A wire network of seven cells at flux 1/6 per square

· 1 · · ·
2 3 4 5 6
2 3 3 7 ·

Equal digits mark the unit squares of one cell, and thin wires follow the cells' outlines. With f = 1/6 flux quanta per square, bound the lowest eigenvalue λ of (−i d/ds − a)², where a is the vector potential along a wire and junctions are Kirchhoff. In a superconductor, λ sets the Little–Parks shift of Tc.

Bounds are rounded outwards (lower ones down, upper ones up). Percentages come from the printed bounds.

From the picture's lower left corner, the junctions are at A(1, 2), B(2, 2), C(3, 2), D(4, 2), E(3, 1), F(4, 1), G(1, 0), H(3, 0). A ring of length P whose flux is δ from an integer costs at least (2πδ/P)². Share out each wire's kinetic energy among rings:

cells enclosed | wires | P | flux | level | share | share×level ≥
1 | AB AB′ | 4 | 1/6 | π²/144 | 1/2 | 0.0342
2 | AG AG′ | 6 | 1/3 | π²/81 | 1/2 | 0.0609
3 | AB AG BE EH GH | 8 | 1/2 | π²/64 | 1/2 | 0.0771
4 | BC BE CE | 4 | 1/6 | π²/144 | 1/2 | 0.0342
6 | DF DF′ | 4 | 1/6 | π²/144 | 1/2 | 0.0342
7 | EF EH FH | 4 | 1/6 | π²/144 | 1/2 | 0.0342
5, 6 | CD CE DF′ EF | 6 | 1/3 | π²/81 | 1/2 | 0.0609
1, 2, 3, 4, 5, 7 | AB′ AG′ BC CD DF FH GH | 14 | 3/2 | π²/196 | 1/2 | 0.0251

No wire's shares may exceed 1 in all, and each wire collects share×level from every ring through it. The phase θ is for later.

wire | cells beside it | ℓ | θ = 2πf∫x dy | share used | cost per probability
AB | 1, 3 | 1 | 0 | 1 | 0.0342 + 0.0771 = 0.1113
AB′ | 1 | 3 | −π/3 | 1 | 0.0342 + 0.0251 = 0.0593
AG | 2, 3 | 2 | −2π/3 | 1 | 0.0609 + 0.0771 = 0.1380
AG′ | 2 | 4 | 0 | 1 | 0.0609 + 0.0251 = 0.0860
BC | 4 | 1 | 0 | 1 | 0.0342 + 0.0251 = 0.0593
BE | 3, 4 | 2 | −2π/3 | 1 | 0.0771 + 0.0342 = 0.1113
CD | 5 | 1 | 0 | 1 | 0.0609 + 0.0251 = 0.0860
CE | 4, 5 | 1 | −π | 1 | 0.0342 + 0.0609 = 0.0951
DF | 5, 6 | 1 | −4π/3 | 1 | 0.0342 + 0.0251 = 0.0593
DF′ | 6 | 3 | −5π/3 | 1 | 0.0342 + 0.0609 = 0.0951
EF | 5, 7 | 1 | 0 | 1 | 0.0342 + 0.0609 = 0.0951
EH | 3, 7 | 1 | −π | 1 | 0.0771 + 0.0342 = 0.1113
FH | 7 | 2 | −4π/3 | 1 | 0.0342 + 0.0251 = 0.0593
GH | 3 | 2 | 0 | 1 | 0.0771 + 0.0251 = 0.1022

The cheapest wire bounds the whole, so λ ≥ 0.0593, set by AB′, BC, DF and FH. From above, London's trial state has constant modulus. If its phase winds (0, 0, 1, 0, 0, 0, 0) times around the cells, its loop currents 2πj obey Kirchhoff's equations, with lengths as resistances and winding − flux as the source:

4j₁ − j₃ = −1/6
6j₂ − 2j₃ = −1/3
−j₁ − 2j₂ + 8j₃ − 2j₄ − j₇ = 1 − 1/2
−2j₃ + 4j₄ − j₅ = −1/6
−j₄ + 4j₅ − j₆ − j₇ = −1/6
−j₅ + 4j₆ = −1/6
−j₃ − j₅ + 4j₇ = −1/6

Thus j ≈ (−0.03482, −0.04643, 0.02737, −0.04884, −0.08343, −0.06252, −0.05568), and Σj×(right side) ≈ 0.07671. Times 4π², over the total length 25, this gives λ ≤ 0.1212. The windings (0, 1, 1, 0, 0, 0, 0) give the next-lowest value, 0.2687.

Solving on each wire gives an exact count. The levels below k² number Σ⌊kℓ/π⌋ plus the negative pivots of the Hermitian matrix with diagonal Σ cot kℓ and off-diagonals −Σexp(iθ)/sin kℓ.

Here every kℓ is below π, so only the pivots count.

k | pivots, A to H | count
0.3432 | 4.82, 4.58, 6.47, 4.83, 6.51, 2.99, 1.73, 0.0041 | 0
0.3433 | 4.82, 4.58, 6.47, 4.83, 6.51, 2.99, 1.73, −0.0010 | 1

The count gives 0.117786 ≤ λ ≤ 0.117855. The rings reach 50% of that upper bound, and London's exceeds it by 2.8%.

The three methods at this and other fields:

flux f | rings' bound, best shares | λ | London's bound | windings
1/12 | 0.0363 | 0.0718 to 0.0719 | 0.0785 | (0, 0, 0, 0, 0, 0, 0)
1/6 | 0.0629 | 0.117786 to 0.117855 | 0.122 | (0, 0, 1, 0, 0, 0, 0)
1/4 | 0.0869 | 0.220 to 0.221 | 0.259 | (0, 1, 1, 0, 0, 0, 0)
1/3 | 0.0556 | 0.189 to 0.190 | 0.294 | (0, 1, 1, 0, 1, 0, 0)
5/12 | 0.0622 | 0.157 to 0.158 | 0.374 | (0, 1, 2, 0, 1, 0, 0)
1/2 | 0.0576 | 0.139 to 0.140 | 0.403 | (0, 1, 2, 0, 1, 0, 0)